A local energy with a node for a quadratic-plus-quartic potential in two dimensions

(a) A particle in two dimensions has H = −∇² + V with V = 9r⁴ + r²/2 (ħ²/2m = 1). E₀ < E₁ < … are its levels with angular momentum ℓ = 1. Bound the excited level E₁.
(b) As in (a), with V = 9r⁴ + 4r².
(c) As in (a), with V = 9r⁴ + 9r².

Bounds are rounded outwards (lower ones down, upper ones up). Gaps and percentages come from the rounded numbers as printed.

(a) Writing ψ = re^(iθ)f(r) makes f a radial function in 4 dimensions, with ∇²f = f″ + 3f′/r and weight r³.

Let ξ = P exp(−∫W dr) have one node. States that vanish at ξ's node form a subspace of codimension one, on which Barta's argument works on each side, so E₁ ≥ inf U with U = Hξ/ξ = V + div W − W² + (2WP′ − ∇²P)/P and div W = W′ + 3W/r. W is chosen to cancel the pole, and primes mean d/dr.

Take P = r² − 1/2 and W = 4r. Then
  2WP′ − ∇²P = 16r² − 8 = 16(r² − 1/2)
  V + div W − W² = 9r⁴ − 31r²/2 + 16
  U = 9r⁴ − 31r²/2 + 32
  U − 101/4 = 9r⁴ − 31r²/2 + 27/4 = 9(r² − 31/36)² + 11/144 ≥ 0
so E₁ ≥ 101/4 > 25.2.

Upper bound. The eigenvalues of H on any two-dimensional subspace, its Ritz values, lie above E₀ and E₁ in turn. Take φ = r^(1/4) e^(−5r²/2) and the orthogonal χ = (r² − 9/20)φ. Matrix elements are taken as (g, Hh) = ∫(g′h′ + Vgh). Averaging over the normalized φ², ⟨rⁿ⁺²⟩/⟨rⁿ⟩ = (2n + 9)/20, so ⟨1/r²⟩ = 4, ⟨r²⟩ = 9/20, ⟨r⁴⟩ = 117/400, ⟨r⁶⟩ = 1989/8000 and ⟨r⁸⟩ = 41769/160000. Then
  (φ, Hφ) = ⟨9r⁴ + 51r²/2 − 5/2 + 1/(16r²)⟩ = 1053/400 + 459/40 − 5/2 + 1/4 = 4743/400
  (φ, Hχ) = ⟨9r⁶ + 429r⁴/20 − 959r²/40 + 27/16 − 9/(320r²)⟩ = 17901/8000 + 50193/8000 − 8631/800 + 27/16 − 9/80 = −351/500
  (χ, Hχ) = ⟨9r⁸ + 87r⁶/5 − 17451r⁴/400 + 17181r²/800 − 81/80 + 81/(6400r²)⟩ = 375921/160000 + 173043/40000 − 2041767/160000 + 154629/16000 − 81/80 + 81/1600 = 104679/40000
  ‖χ‖² = ⟨r⁴ − 9r²/10 + 81/400⟩ = 117/400 − 81/200 + 81/400 = 9/100
The Ritz values solve (E − 4743/400)(E − 11631/400) = 13689/2500, so E₀ ≤ 8187/400 − √((861/100)² + 13689/2500) < 11.6 and E₁ ≤ 8187/400 + √((861/100)² + 13689/2500) < 29.4.

So 25.2 ≤ E₁ ≤ 29.4, a gap of 24% of the spacing E₁ − E₀ (17.7). Numerically (uncertified) E₁ ≈ 29.14. On the same scale the lower bound misses it by 22%, and the upper by 1.5%.

(b) Take P = r² − 1/2 and W = 4r. Then
  2WP′ − ∇²P = 16r² − 8 = 16(r² − 1/2)
  V + div W − W² = 9r⁴ − 12r² + 16
  U = 9r⁴ − 12r² + 32
  U − 28 = 9r⁴ − 12r² + 4 = 9(r² − 2/3)² ≥ 0
so E₁ ≥ 28.

Upper bound. Take φ = e^(−5r²/2) and the orthogonal χ = (r² − 2/5)φ. Averaging over the normalized φ², ⟨rⁿ⁺²⟩/⟨rⁿ⟩ = (n + 4)/10, so ⟨r²⟩ = 2/5, ⟨r⁴⟩ = 6/25, ⟨r⁶⟩ = 24/125 and ⟨r⁸⟩ = 24/125. Then
  (φ, Hφ) = ⟨9r⁴ + 29r²⟩ = 54/25 + 58/5 = 344/25
  (φ, Hχ) = ⟨9r⁶ + 127r⁴/5 − 108r²/5⟩ = 216/125 + 762/125 − 216/25 = −102/125
  (χ, Hχ) = ⟨9r⁸ + 109r⁶/5 − 1044r⁴/25 + 416r²/25⟩ = 216/125 + 2616/625 − 6264/625 + 832/125 = 1592/625
  ‖χ‖² = ⟨r⁴ − 4r²/5 + 4/25⟩ = 6/25 − 8/25 + 4/25 = 2/25
The Ritz values solve (E − 344/25)(E − 796/25) = 5202/625, so E₀ ≤ 114/5 − √((226/25)² + 5202/625) < 13.4 and E₁ ≤ 114/5 + √((226/25)² + 5202/625) < 32.3.

So 28.0 ≤ E₁ ≤ 32.3, a gap of 23% of the spacing E₁ − E₀ (18.7). Numerically (uncertified) E₁ ≈ 31.95. On the same scale the lower bound misses it by 21%, and the upper by 1.9%.

(c) Take P = r² − 2/5 and W = 5r. Then
  2WP′ − ∇²P = 20r² − 8 = 20(r² − 2/5)
  V + div W − W² = 9r⁴ − 16r² + 20
  U = 9r⁴ − 16r² + 40
  U − 296/9 = 9r⁴ − 16r² + 64/9 = 9(r² − 8/9)² ≥ 0
so E₁ ≥ 296/9 > 32.88.

Upper bound. Take φ = e^(−5r²/2) and the orthogonal χ = (r² − 2/5)φ. Averaging over the normalized φ², ⟨rⁿ⁺²⟩/⟨rⁿ⟩ = (n + 4)/10, so ⟨r²⟩ = 2/5, ⟨r⁴⟩ = 6/25, ⟨r⁶⟩ = 24/125 and ⟨r⁸⟩ = 24/125. Then
  (φ, Hφ) = ⟨9r⁴ + 34r²⟩ = 54/25 + 68/5 = 394/25
  (φ, Hχ) = ⟨9r⁶ + 152r⁴/5 − 118r²/5⟩ = 216/125 + 912/125 − 236/25 = −52/125
  (χ, Hχ) = ⟨9r⁸ + 134r⁶/5 − 1144r⁴/25 + 436r²/25⟩ = 216/125 + 3216/625 − 6864/625 + 872/125 = 1792/625
  ‖χ‖² = ⟨r⁴ − 4r²/5 + 4/25⟩ = 6/25 − 8/25 + 4/25 = 2/25
The Ritz values solve (E − 394/25)(E − 896/25) = 1352/625, so E₀ ≤ 129/5 − √((251/25)² + 1352/625) < 15.66 and E₁ ≤ 129/5 + √((251/25)² + 1352/625) < 35.95.

So 32.88 ≤ E₁ ≤ 35.95, a gap of 15% of the spacing E₁ − E₀ (20.1). Numerically (uncertified) E₁ ≈ 35.750. On the same scale the lower bound misses it by 14%, and the upper by 1.0%.